The quadrupole moment Θ_xx of perylene from density matrices under an energy cap

Perylene, C₂₀H₁₂, has the SMILES c1cc2cccc3c4cccc5cccc(c(c1)c23)c54, whose order numbers its heavy atoms. It is held planar, with these (y, z) in Å and their images under y → −y and z → −z: C1 (−2.42, −2.89), C2 (−1.23, −3.58), C3 (0, −2.88), C6 (2.43, −1.48), C7 (1.25, −0.74), C19 (0, −1.44). Hydrogens lie on the outer bisectors, with C–H = 1.09 Å. Ĥ is the Coulomb Hamiltonian of 8 of its 20 valence π electrons (124 electrons in all are frozen) in 8 orbitals: π₇² π₈² π₉² π₁₀² of Hartree–Fock (RHF) in 6-31G, and the lowest 4 of the 10 virtual π combinations closest to the STO-3G space. Its rounded integrals define a finite-basis problem, not the continuum one. Energies are in mEh, with totals counted from E(RHF) = −764.135 Eh. The Fock levels are π₇ −334, π₈ −324, π₉ −319, π₁₀ −238, π₁₁ 110, π₁₂ 206 (12% each on C19 and C20), π₁₃ 212 and π₁₄ 221. Percentages are uncertified weights of orbitals on atoms and, below, of vectors in excitations i → a of the RHF determinant (only the largest are listed).

ψ is the lowest of 468 ¹Ag states (in D₂h), and A is the quadrupole moment Θ_xx, ½Σq(3x² − r²) over all charges q, about the centre of nuclear charge (in ea₀²). Operators are projected on these states. Enclose ⟨A⟩ in ψ by semidefinite programs over the 316 elements of the one- and two-electron density matrices, given the electron number N, the spin S and an upper bound U on the energy. Bounds are rounded outwards. Widths are taken from the printed bounds; other table entries, intermediate steps and diagnostics use unrounded values.

The one-electron matrix of A has the rounded eigenvalues 8.65, 9.08, 10.52, 10.67, 20.15, 20.16, 21.63, 21.66, and the nuclei and frozen electrons add −140.99. Filling the unrounded ones from either end with 4 pairs gives A₋ = −63.2 ≤ A ≤ A₊ = 26.3. Shell by shell, RHF gives −140.992 (nuclei and frozen electrons) + 2×16.428 (π₇) + 2×14.022 (π₈) + 2×14.318 (π₉) + 2×15.572 (π₁₀) ≈ −20.31. Every state has ⟨O†O⟩ ≥ 0 for O ~ aa (D), a†a† (Q) and a†a (G), and ⟨O†O + OO†⟩ ≥ 0 for aaa (T1) and a†aa (T2). For O ~ a†a that keep its spin and spatial symmetry, the eigenstate ψ also obeys 4 Brillouin equations ⟨[Ĥ, O]⟩ = 0 (B) and, being the lowest, stability, ⟨[O†, [Ĥ, O]]⟩ ≥ 0 (St). So ⟨A⟩ lies between the extremes of A over all density matrices that pass these tests and have ⟨Ĥ⟩ ≤ U; no gap is needed. With U = −42.94, from full CI, verified dual solutions give these intervals, whose widths are in units of 0.0630, the distance from RHF's −20.3108 to the uncertified true −20.2478:
conditions | largest block | seconds | energy ≥ | ⟨A⟩ | width
D and occupations ≤ 2 | 12 | 0.14 | −1429 | [−61.0, 26.3] | 1400
DQ | 12 | 0.17 | −446 | [−34.4, −5.1] | 470
DQG | 16 | 0.35 | −46.1 | [−22.6, −17.9] | 75
DQG + B | 16 | 0.28 | −46.1 | [−20.52, −19.98] | 8.6
DQG + T1 + T2 | 128 | 7.2 | −43.05 | [−20.67, −19.82] | 13
DQG + T1 + T2 + B | 128 | 6.1 | −43.05 | [−20.274, −20.220] | 0.86

B removes 89% of the DQG width. It cannot raise the energy bound, since the relaxed set is closed under orbital rotations. T1 and T2 take the distance from that bound to U from 3.16 to 0.11, for which a square-root law predicts a width of 4.7×√(0.11/3.16) ≈ 0.88; it is 0.85. Keeping occupations between 0 and 2, DQG + B gives [−20.62, −19.84] without D, [−20.61, −19.88] without Q and [−25.5, −11.6] without G.

On states of this N and S, with the squares O†O sorted by O's spin, the DQG certificates read, with rounded multipliers, A + 22.6 ⪰ 0.368(U − Ĥ) + squares, whose mean in ψ includes 60% from singlet G, 25% from triplet G and 6.0% from singlet Q; and −17.9 − A ⪰ 0.369(U − Ĥ) + squares, whose mean in ψ includes 59% from singlet G, 26% from triplet G and 5.6% from singlet Q. DQG's extreme one-electron density matrices (uncertified) differ most in:
element | of A | at the minimum | in ψ | at the maximum
π₇–π₁₁ | 5.54 | −0.061 | 0.005 | 0.052
π₁₀–π₁₄ | 5.46 | −0.052 | −0.008 | 0.054
π₈–π₁₂ | 5.74 | −0.056 | −0.0001 | 0.044
π₉–π₁₃ | 5.53 | −0.038 | 0.003 | 0.056
The minimum has |⟨[Ĥ, O]⟩| = 60 for the rotation of π₈ into π₁₂, and a violated doublet T2 condition, led by a†(π₁₀) a(π₈) a(π₁₂). The maximum has |⟨[Ĥ, O]⟩| = 60 for the rotation of π₈ into π₁₂, and a violated doublet T2 condition, led by a†(π₁₀) a(π₈) a(π₁₂).

Looser caps give these intervals, beside the extremes over genuine states under the same cap:
cap U | all ¹Ag states (uncertified) | DQG | DQG + B | DQG + B + St
none | – | [−63.2, 26.3] | [−40.1, 4.5] | [−31.2, −6.2]
0 (RHF) | [−28.7, −11.7] | [−29.1, −11.3] | [−21.4, −18.9] | [−21.4, −18.9]
−40.9 (CISD) | [−22.1, −18.4] | [−23.3, −17.2] | [−20.60, −19.89] | [−20.60, −19.89]
−42.94 (full CI) | [−20.32, −20.18] | [−22.6, −17.9] | [−20.52, −19.98] | [−20.52, −19.98]

Under the RHF and CISD caps, DQG + B gives a narrower interval than perfect knowledge of which density matrices belong to states would. With no cap, B and St leave 28% of DQG's interval, and B alone 50%. The RHF value, −20.3108, is first excluded by DQG + T1 + T2 + B, and that proves that correlation in this space raises ⟨A⟩ by 0.036 to 0.091 ea₀². ⟨A⟩ is negative, as DQ is the first to prove.